Driven Jaynes–Cummings model with a Stark term and a Kerr term: lowest level of a sector

A doublet (σz = ±1, σ₊ = σ₋† = |↑⟩⟨↓|) couples to an untruncated oscillator a. In units of a's quantum,
H = a†a + 0.25σz − 0.1σz a†a + 0.25a†²a² + 0.8(aσ₊ + a†σ₋) + 1.5(σ₊ + σ₋).
Enclose the lowest energy E among the states that H connects to |0,↓⟩ (no quanta).

Bounds are rounded outwards (lower ones down, upper ones up). Gaps, misses and percentage errors come from the printed numbers.

aσ₊ annihilates |0,↓⟩, and σ₊ and a†σ₋ alternately generate |0,↓⟩, |0,↑⟩, |1,↓⟩, |1,↑⟩, |2,↓⟩, …. In this chain d(n) = ⟨n|H|n⟩ and β(n) = ⟨n−1|H|n⟩², counting sites from 0.
|j,↓⟩: d(2j) = j − 0.25 + 0.1j + 0.25j(j−1) = 0.25j² + 0.85j − 0.25, β(2j) = 0.64j.
|j,↑⟩: d(2j+1) = j + 0.25 − 0.1j + 0.25j(j−1) = 0.25j² + 0.65j + 0.25, β(2j+1) = 2.25.
Thus d = −0.25, 0.25, 0.85, 1.15, 2.45, 2.55, 4.55, 4.45, … and β = 0, 2.25, 0.64, 2.25, 1.28, 2.25, 1.92, 2.25, ….

For any weight q > 0, a link can lower the energy by at most qψ(n)² + (β/q)ψ(n−1)², by a completed square. So H ≥ diag R, with R(n) = d(n) − q(n) − β(n+1)/q(n+1) and q(0) = 0. The weights q(2j) = j and q(2j+1) = 1.5 give
R(2j) = 0.25j² + 0.85j − 0.25 − j − 1.5 = 0.25j² − 0.15j − 1.75,
R(2j+1) = 0.25j² + 0.65j + 0.25 − 1.5 − 0.64 = 0.25j² + 0.65j − 1.89.
So R = −1.75, −1.89, −1.65, −0.99, −1.05, … and E ≥ R(1) = −1.89.

Now keep sites 0 to 5 exact. For the tail, q(2j) = 1.25j and q(2j+1) = 2 give
R(2j) = 0.25j² + 0.85j − 0.25 − 1.25j − 1.125 = 0.25j² − 0.4j − 1.375,
R(2j+1) = 0.25j² + 0.65j + 0.25 − 2 − 0.512 = 0.25j² + 0.65j − 2.262.
Beyond site 5, R(n) ≥ R(6) = −0.325 ≥ x = −1.698, so there the pivots of H − x, eliminated inwards by p(n) = d(n) − x − β(n+1)/p(n+1), are at least q(n). From q(6) = 3.75, rounding down:
p(5): 4.248 − 1.92/3.75 → 3.736
p(4): 4.148 − 2.25/3.736 → 3.545
p(3): 2.848 − 1.28/3.545 → 2.486
p(2): 2.548 − 2.25/2.486 → 1.642
p(1): 1.948 − 0.64/1.642 → 1.558
p(0): 1.448 − 2.25/1.558 → 0.003
All are positive, so E ≥ −1.698. The state ψ = (20, −19, 9, −6, 2, −1) has Σψ² = 883 and Σdψ² = −100 + 90.25 + 68.85 + 41.4 + 9.8 + 2.55 = 112.85, and the links subtract 2(380√2.25 + 171√0.64 + 54√2.25 + 12√1.28 + 2√2.25) ≥ 1608.75, so ⟨H⟩ ≤ (112.85 − 1608.75)/883 ≤ −1.694.

The coupling lowers the level by S = d(0) − E ≈ 1.45. Each row is a separate certificate, whose pivots keep more digits than the worked ones.
last site kept | lower (pivots) | upper (chain cut there) | gap/S | time
1 | −1.76 | −1.52 | 0.17 | 3 ms
2 | −1.722 | −1.633 | 0.061 | 4 ms
3 | −1.702 | −1.685 | 0.012 | 3 ms
5 | −1.69607 | −1.69580 | 1.9e-4 | 3 ms
6 | −1.695983 | −1.695946 | 2.6e-5 | 3 ms
8 | −1.695957535 | −1.695957452 | 5.7e-8 | 4 ms

The bound −1.89 misses by 13% of S, of which 63% is ⟨R⟩ − R(1) and 37% the dropped squares. Uncertified, ⟨a†a⟩ ≈ 0.143 and ⟨σz⟩ ≈ −0.097.

Second-order perturbation theory about site 0 gives −0.25 − 2.25/0.5 ≈ −4.750, which is too low by 211% of S. Fourth order adds (2.25/0.5²)(2.25/0.5 − 0.64/1.1) ≈ 35.264, and the sum, 30.514, is too high by 2221% of S.

With the couplings scaled by λ, new round weights, and the miss and S taken from each row's upper bound:
λ | bound from the least R | E | its miss/S
0.25 | −0.4750 | [−0.4583, −0.4582] | 8.1%
0.5 | −0.8750 | [−0.8321, −0.8320] | 7.4%
1.5 | −2.960 | [−2.645, −2.644] | 13%
2 | −4.298 | [−3.657, −3.656] | 19%
3 | −7.06 | [−5.83, −5.82] | 22%